Nine impenetrable particles of unequal masses

Point particles of masses 1, 3, 6, 6, 1, 4, 4, 4 and 4 keep that order in a hard box of length 1. H = −Σ(1/mᵢ)∂ᵢ², and ψ vanishes at every contact, so this is a billiard in a 9-simplex. Bound its ground energy E, in units of π².

Bounds are rounded outwards (lower ones down, upper ones up). Percentages come from the printed bounds.

Equal masses m are free fermions with E = 285/m, and adding mass lowers E, so 95/2 ≤ E ≤ 285.

Let s₀, …, s₉ be the gaps. Their product φ is positive, and its local energy Hφ/φ, whose minimum is a lower bound (Barta), is 2/(s₀s₁) + 2/(3s₁s₂) + 1/(3s₂s₃) + 1/(3s₃s₄) + 2/(s₄s₅) + 1/(2s₅s₆) + 1/(2s₆s₇) + 1/(2s₇s₈) + 1/(2s₈s₉). Apply AM–GM with the weights (8, 3, 3, 2, 7, 3, 4, 3, 5)/38. The resulting monomial is least at s = (8, 11, 6, 5, 9, 10, 7, 7, 8, 5)/76, so π²E ≥ 8×38³/(5¹⁰·6⁶·7²¹·8²⁴·9¹²·10¹⁰·11¹¹·12⁸·16⁴·18³·20⁵)^(1/38), or E ≥ 65.12.

Dropping the kinetic energy of every (k + 1)-th particle turns it into a wall that may stand anywhere. A block between walls costs e/length², and by Hölder the blocks together cost at least (Σ∛e)³. Unequal blocks are triangles and tetrahedra, certified by finite elements. Their e and all cube roots are rounded down.

k | frozen particles | blocks' masses and e | cost
1 | 1, 3, 5, 7, 9 | (3) 1/3; (6) 1/6; (4) 1/4; (4) 1/4 | (0.693 + 0.550 + 0.629 + 0.629)³ ≥ 15.64
1 | 2, 4, 6, 8 | (1) 1; (6) 1/6; (1) 1; (4) 1/4; (4) 1/4 | (1 + 0.550 + 1 + 0.629 + 0.629)³ ≥ 55.21
2 | 1, 4, 7 | (3, 6) 1.214; (1, 4) 2.812; (4, 4) 5/4 | (1.066 + 1.411 + 1.077)³ ≥ 44.89
2 | 2, 5, 8 | (1) 1; (6, 6) 5/6; (4, 4) 5/4; (4) 1/4 | (1 + 0.941 + 1.077 + 0.629)³ ≥ 48.50
2 | 3, 6, 9 | (1, 3) 3.111; (6, 1) 2.475; (4, 4) 5/4 | (1.459 + 1.352 + 1.077)³ ≥ 58.77
3 | 1, 5, 9 | (3, 6, 6) 3.054; (4, 4, 4) 7/2 | (1.450 + 1.518)³ ≥ 26.14
3 | 2, 6 | (1) 1; (6, 6, 1) 5.220; (4, 4, 4) 7/2 | (1 + 1.734 + 1.518)³ ≥ 76.87
3 | 3, 7 | (1, 3) 3.111; (6, 1, 4) 5.466; (4, 4) 5/4 | (1.459 + 1.761 + 1.077)³ ≥ 79.34
3 | 4, 8 | (1, 3, 6) 6.090; (1, 4, 4) 6.327; (4) 1/4 | (1.826 + 1.849 + 0.629)³ ≥ 79.72

Each particle moves in k of its k + 1 rows, so E ≥ 15.64 + 55.21 ≥ 70.85, E ≥ (44.89 + 48.50 + 58.77)/2 ≥ 76.08 and E ≥ (26.14 + 76.87 + 79.34 + 79.72)/3 ≥ 87.35. From above, try Πsᵃ, with a power a for each gap.

gap | adjacent Σ1/m | a | Σ(1/m)/(2a − 1) | mean s
s₀ | 1 | 3/2 | 1/2 | 4/38 = 0.105
s₁ | 1 + 1/3 = 4/3 | 7/4 | 8/15 | 4.5/38 = 0.118
s₂ | 1/3 + 1/6 = 1/2 | 5/4 | 1/3 | 3.5/38 = 0.092
s₃ | 1/6 + 1/6 = 1/3 | 5/4 | 2/9 | 3.5/38 = 0.092
s₄ | 1/6 + 1 = 7/6 | 7/4 | 7/15 | 4.5/38 = 0.118
s₅ | 1 + 1/4 = 5/4 | 7/4 | 1/2 | 4.5/38 = 0.118
s₆ | 1/4 + 1/4 = 1/2 | 5/4 | 1/3 | 3.5/38 = 0.092
s₇ | 1/4 + 1/4 = 1/2 | 5/4 | 1/3 | 3.5/38 = 0.092
s₈ | 1/4 + 1/4 = 1/2 | 5/4 | 1/3 | 3.5/38 = 0.092
s₉ | 1/4 | 1 | 1/4 | 3/38 = 0.079

With Σ(2a + 1) = 38 and the fourth column's sum, Dirichlet's integral gives π²E ≤ 37×36×(137/36)/4. A polynomial factor improves on it:

degree | terms | E ≤ | excess over 87.35 | time
0 | 1 | 128.4 | 47% | 10 ms
1 | 10 | 126.6 | 45% | 10 ms
2 | 55 | 115.6 | 32% | 20 ms
3 | 220 | 112.9 | 29% | 0.1 s

So 87.35 ≤ E ≤ 112.9, where the lower bound is that of k = 3. The last trial state has the mean gaps (0.113, 0.126, 0.092, 0.081, 0.120, 0.123, 0.091, 0.091, 0.090, 0.073).